The 5fδ level of LiH³⁺ at R = 4 bohr

An electron in ℝ³ has H = −½Δ − 3/r_A − 1/r_B in atomic units, with A and B fixed 4 apart. In ξ = (r_A+r_B)/4 and η = (r_B−r_A)/4, 5fδ has axial angular momentum m = 2, one node in ξ and one node in η. We enclose the 5fδ eigenvalue E.

Bounds are rounded outwards (lower ones down, upper ones up). Gaps and percentages come from the printed numbers, unless stated otherwise.

At R = 0 the level is the 5f state of charge 4, at −8/25. 4dδ and 5fδ never cross, so at large R they end at −9/32 (n = 4 on A) and −9/50 (n = 5 on A), 5fδ with parabolic numbers n₁ = 1, n₂ = 1.

With E = −(1/8)p², 2r_Ar_B(H−E) splits into
X = −∂(ξ²−1)∂ + 4/(ξ²−1) + p²(ξ²−1) − 16ξ on ξ > 1 and Y = −∂(1−η²)∂ + 4/(1−η²) + p²(1−η²) − 8η on |η| < 1.
Let α be X's second eigenvalue, and β Y's second. Both grow with p, and they cancel at the p of 5fδ. So any p and λ with α ≥ λ ≥ −β prove E ≥ −(1/8)p², and the reverse inequalities prove the reverse.

For a lower bound take p = 1.58 and λ = −13.5, and put ν = 16/2p = 400/79 and x = 3.16(ξ−1). Expand in Laguerre functions, f = x e^(−x/2) Σ cₖLₖ⁽²⁾(x), whose squared norms go as the binomials C(k+2,2). X is the diagonal 6.32(k+3/2) − ν(ν−1) − 16, plus D†D with D = x d/dx + x/2 − 321/79, minus 6.32/(x+6.32). D†D is a sum of squares that link neighbouring k. The last term is −1 plus more squares, since f²x/(x+6.32) is the minimum of (f−d)² + xd²/6.32 over a second series d with coefficients dₖ. Dropping the squares that reach k ≥ 4 can only lower X + 13.5. It leaves a diagonal tail ≥ 10.6 and this form, exact in the proof and rounded here:
−14.59c₀² − 24.82c₁² − 11.72c₂² + 43.66c₃² + (3.063c₀ + 3c₁)² + 3(2.063c₁ + 4c₂)² + 6(1.063c₂ + 5c₃)² + (c₀ − d₀)² + 3(c₁ − d₁)² + 6(c₂ − d₂)² + 10(c₃ − d₃)² + 0.4747(d₀ − d₁)² + 1.899(d₁ − d₂)² + 4.747(d₂ − d₃)².
Gaussian elimination, here and below on the exact form, gives the pivots 1.47 (d₀), −4.89 (c₀), 5.24 (d₁), 14.7 (c₁), 11.8 (d₂), 6.27 (c₂), 12.5 (d₃), 41.1 (c₃). Each negative one counts an eigenvalue under λ, and with one negative pivot, α ≥ −13.5.

On series Σ (2l+1)uₗPₗ⁽²⁾(η) of associated Legendre functions, Y − 13.5 has the form Σ C(l+2,4)[(2l+1)(l²+l−21.5)uₗ² + 8(l+3)(uₗ−uₗ₊₁)² + 2.4964(l+3)(l+4)(uₗ−uₗ₊₂)²/(2l+3)]. Dropping the squares that reach l ≥ 7 leaves a tail ≥ 34.5 and this symmetric 5×5 band matrix:
l | diagonal | to l+1 | to l+2 | pivot
2 | −26.80 | −40 | −10.70 | −26.8
3 | 5.749 | −240 | −58.25 | 65.4
4 | 1079 | −840 | −190.6 | 316
5 | 6411 | −2240 | – | 2943
6 | 21086 | – | – | 18178
With one negative pivot, β ≥ 13.5 and E ≥ −(1/8)(1.58)² ≥ −0.3121.

For an upper bound keep every square, but set the coefficients with k ≥ 4 or l ≥ 7 to zero, which can only raise α and β. At p = 1.57, λ = −13.7 and ν = 800/157, X + 13.7 gives
−14.75c₀² − 25.41c₁² − 13.13c₂² + 40.91c₃² + (3.096c₀ + 3c₁)² + 3(2.096c₁ + 4c₂)² + 6(1.096c₂ + 5c₃)² + 10(0.09554c₃)² + (c₀ − d₀)² + 3(c₁ − d₁)² + 6(c₂ − d₂)² + 10(c₃ − d₃)² + 0.4777(d₀ − d₁)² + 1.911(d₁ − d₂)² + 4.777(d₂ − d₃)² + 9.554d₃²,
with pivots 1.48 (d₀), −4.84 (c₀), 5.26 (d₁), 15.1 (c₁), 11.9 (d₂), 4.92 (c₂), 21.9 (d₃), −18.8 (c₃), so α < −13.7. Y − 13.7 gives Σ C(l+2,4)[(2l+1)(l²+l−21.7)uₗ² + 8(l+3)(uₗ−uₗ₊₁)² + 2.4649(l+3)(l+4)(uₗ−uₗ₊₂)²/(2l+3)]:
l | diagonal | to l+1 | to l+2 | pivot
2 | −27.94 | −40 | −10.56 | −27.9
3 | −1.986 | −240 | −57.51 | 55.3
4 | 1049 | −840 | −188.2 | 139
5 | 6811 | −2240 | – | −1567
6 | 26976 | – | – | 35445
With 2 negative pivots, β < 13.7 and E < −0.3081.

Keeping N Laguerre and L Legendre terms, and tuning p, gives these bounds on E. The spreads are the distances between the two bounds on α, and on β, at the true p.
N | L | α spread | β spread | lower | upper | gap/(−E) | time
0 | 0 | – | – | −0.622 | none | – | 6 ms
3 | 3 | 0.3 | 3 | −0.346 | −0.303 | 14% | 8 ms
4 | 5 | 0.0001 | 0.02 | −0.30923 | −0.30897 | 0.084% | 7 ms
4 | 7 | 0.0001 | 1×10⁻⁵ | −0.3089806 | −0.3089790 | 0.00052% | 7 ms
5 | 9 | 2×10⁻⁶ | 2×10⁻⁹ | −0.308979882 | −0.308979860 | 7.1×10⁻⁶% | 8 ms
The first row, with no squares, solves 10p + 8/p − 64/p² = 13. With long cuts but one whole group of squares omitted, the bound is −0.444 without 8(1−η) (44% too low), −0.402 without D†D (30% too low), −0.336 without p²(1−η²) (8.7% too low) and −0.3143 without the differences of the dₖ (1.7% too low).

Uncertified, the eigenfunctions of X and Y for 5fδ have ⟨ξ⟩ = 2.767, ⟨ξ²⟩ = 9.705, ⟨η⟩ = 0.027 and ⟨η²⟩ = 0.284. So ⟨1/r_A⟩ = (1/2)(2.767 + 0.027)/(9.705 − 0.284) = 0.148, ⟨1/r_B⟩ = (1/2)(2.767 − 0.027)/(9.705 − 0.284) = 0.145. Their unrounded values give ⟨−½Δ⟩ = 0.281 and, by the virial theorem, dE/dR = 0.0069.

Stretching LiH³⁺ in 5fδ, cuts that reach a gap of 0.01% before rounding give:
R | p | N | L | E
2 | 0.80 | 4 | 5 | [−0.31865, −0.31863]
4 | 1.6 | 4 | 6 | [−0.30899, −0.30897]
6 | 2.3 | 4 | 7 | [−0.29341, −0.29340]
10 | 3.6 | 4 | 9 | [−0.26415, −0.26414]
15 | 5.2 | 4 | 10 | [−0.24087, −0.24084]
30 | 9.8 | 4 | 14 | [−0.21239, −0.21237]